Weighted Anderson clusters for the spin-(½, 1) Heisenberg comb on a J₁–J₂ backbone

Each cell n ∈ ℤ has spins aₙ and bₙ of lengths ½ and 1 (ħ = 1), and

H = Σₙ [−aₙ·aₙ₊₁ + aₙ·bₙ + 0.75 aₙ·aₙ₊₂].

Bound the ground-state energy per cell, e, by sharing each coupling among its copies in a finite cluster, equally and then optimally.

Gaps come from the printed, rounded bounds.

If the translates of K add up to H, then e is at least K's lowest level. All bounds are verified and rounded outwards. On the consecutive sites a₁, b₁, a₂, b₂, a₃ (written a₁…a₃), equal shares give

K = −(1/2) (a₁·a₂ + a₂·a₃) + (1/2) (a₁·b₁ + a₂·b₂) + (3/4) a₁·a₃.

The sectors of K begin at −1.2804 for total spin ½ (6 multiplets), −1.255 for 3/2 (7), −0.548 for 5/2 (4) and 0.4375 for 7/2 (1). So e ≥ −1.281.

The lowest multiplet has ⟨a₁·a₂⟩ = −0.04 and ⟨a₂·a₃⟩ = 0.14; ⟨a₁·b₁⟩ = −0.77 and ⟨a₂·b₂⟩ = −0.99. To first order, moving part of a positive coupling to a copy with a higher mean, or of a negative coupling to a copy with a lower mean, raises the level. Optimizing and rounding gives

K = −0.6 a₁·a₂ − 0.4 a₂·a₃ + a₁·b₁ + 0.75 a₁·a₃.

The sectors of K begin at −1.212 for total spin ½, −1.212 for 3/2, −1.202 for 5/2 and 0.4375 for 7/2. So e ≥ −1.212. These shares leave b₂ out altogether. This cluster's −1.205 in the table below uses the shares before rounding.

Matrix-product states of bond dimension χ give e ≤ −1.058 (χ = 2), −1.090 (χ = 4), −1.104 (χ = 8), −1.112 (χ = 16), −1.115 (χ = 32) and −1.116 (χ = 48). For 8 of the 12 clusters tried, picked by their results, the table has the lower bound with equal shares, that level's total spin, and the bound with optimized shares. A gap is the distance to −1.116 as a fraction of |e| ≈ 1.116.

cluster | spins | states | equal shares | total spin | gap | optimized | gap | time
a₁…a₃ | 5 | 72 | −1.281 | ½ | 15% | −1.205 | 8.0% | 0.01 s
a₁…b₃ | 6 | 216 | −1.228 | ½ | 10% | −1.195 | 7.1% | 0.02 s
a₁…a₄ | 7 | 432 | −1.218 | 1 | 9.1% | −1.186 | 6.3% | 0.08 s
a₁…b₄ | 8 | 1296 | −1.194 | 0 | 7.0% | −1.184 | 6.1% | 0.2 s
a₁…a₅ | 9 | 2592 | −1.180 | ½ | 5.7% | −1.152 | 3.2% | 0.4 s
b₁…b₅ | 9 | 3888 | −1.194 | 1 | 7.0% | −1.184 | 6.1% | 0.3 s
a₁…b₅ | 10 | 7776 | −1.162 | ½ | 4.1% | −1.145 | 2.6% | 0.5 s
a₁…a₆ | 11 | 15552 | −1.174 | 0 | 5.2% | −1.141 | 2.2% | 5 s

So −1.141 ≤ e ≤ −1.116. The lower bound comes from the row a₁…a₆, whose shares are listed below. The cluster b₁…b₅, which cuts a₁·a₂, a₁·b₁, a₀·a₂, a₁·a₃ on the left and a₅·a₆, a₄·a₆, a₅·a₇ on the right, leaves an optimized gap of 0.068, which is 1.9 times the 0.036 of a₁…a₅, which cuts a₀·a₁, a₋₁·a₁, a₀·a₂ on the left and a₅·a₆, a₅·b₅, a₄·a₆, a₅·a₇ on the right. On a₁…a₅ optimizing gains 0.028. With the rest kept equal, reweighting aₙ·aₙ₊₁ alone recovers 34% of the unrounded gain; aₙ·bₙ alone, 29%; aₙ·aₙ₊₂ alone, 8% (separate gains need not add up).

On a₁…a₆, the rounded shares below, listed from left to right, prove e ≥ −1.141. At the optimum, some state of the lowest level gives all copies of a term one mean. The means are uncertified.

term | copies' means at equal shares | new shares | common mean at the optimum | trial state
aₙ·aₙ₊₁ | 0.11, −0.003, 0.10, −0.03, 0.18 | −0.11, −0.29, −0.37, −0.21, −0.02 | 0.068 | 0.065
aₙ·bₙ | −0.95, −0.95, −0.92, −0.88, −0.96 | 0.09, 0.1, 0.49, 0.24, 0.08 | −0.931 | −0.942
aₙ·aₙ₊₂ | −0.20, −0.21, −0.20, −0.29 | 0.26, 0.16, 0.25, 0.08 | −0.189 | −0.145

Periodic rings have the uncertified energies per cell −1.1313 for 5 cells (inside [−1.141, −1.116]) and −1.1168 for 6 (inside).

With coupling J on aₙ·aₙ₊₂, the cluster a₁…a₃ has these rounded best shares. The upper bounds use χ ≤ 16.

J | equal-share bound | shares of aₙ·aₙ₊₁ | aₙ·bₙ | e ≥ | e ≤
0.375 | −1.159 | −0.7, −0.3 | 0.7, 0.3 | −1.126 | −1.076
1.125 | −1.485 | −0.6, −0.4 | 1, 0 | −1.332 | −1.178
1.5 | −1.727 | −0.5, −0.5 | 1, 0 | −1.526 | −1.268
2.25 | −2.252 | −0.5, −0.5 | 1, 0 | −1.955 | −1.501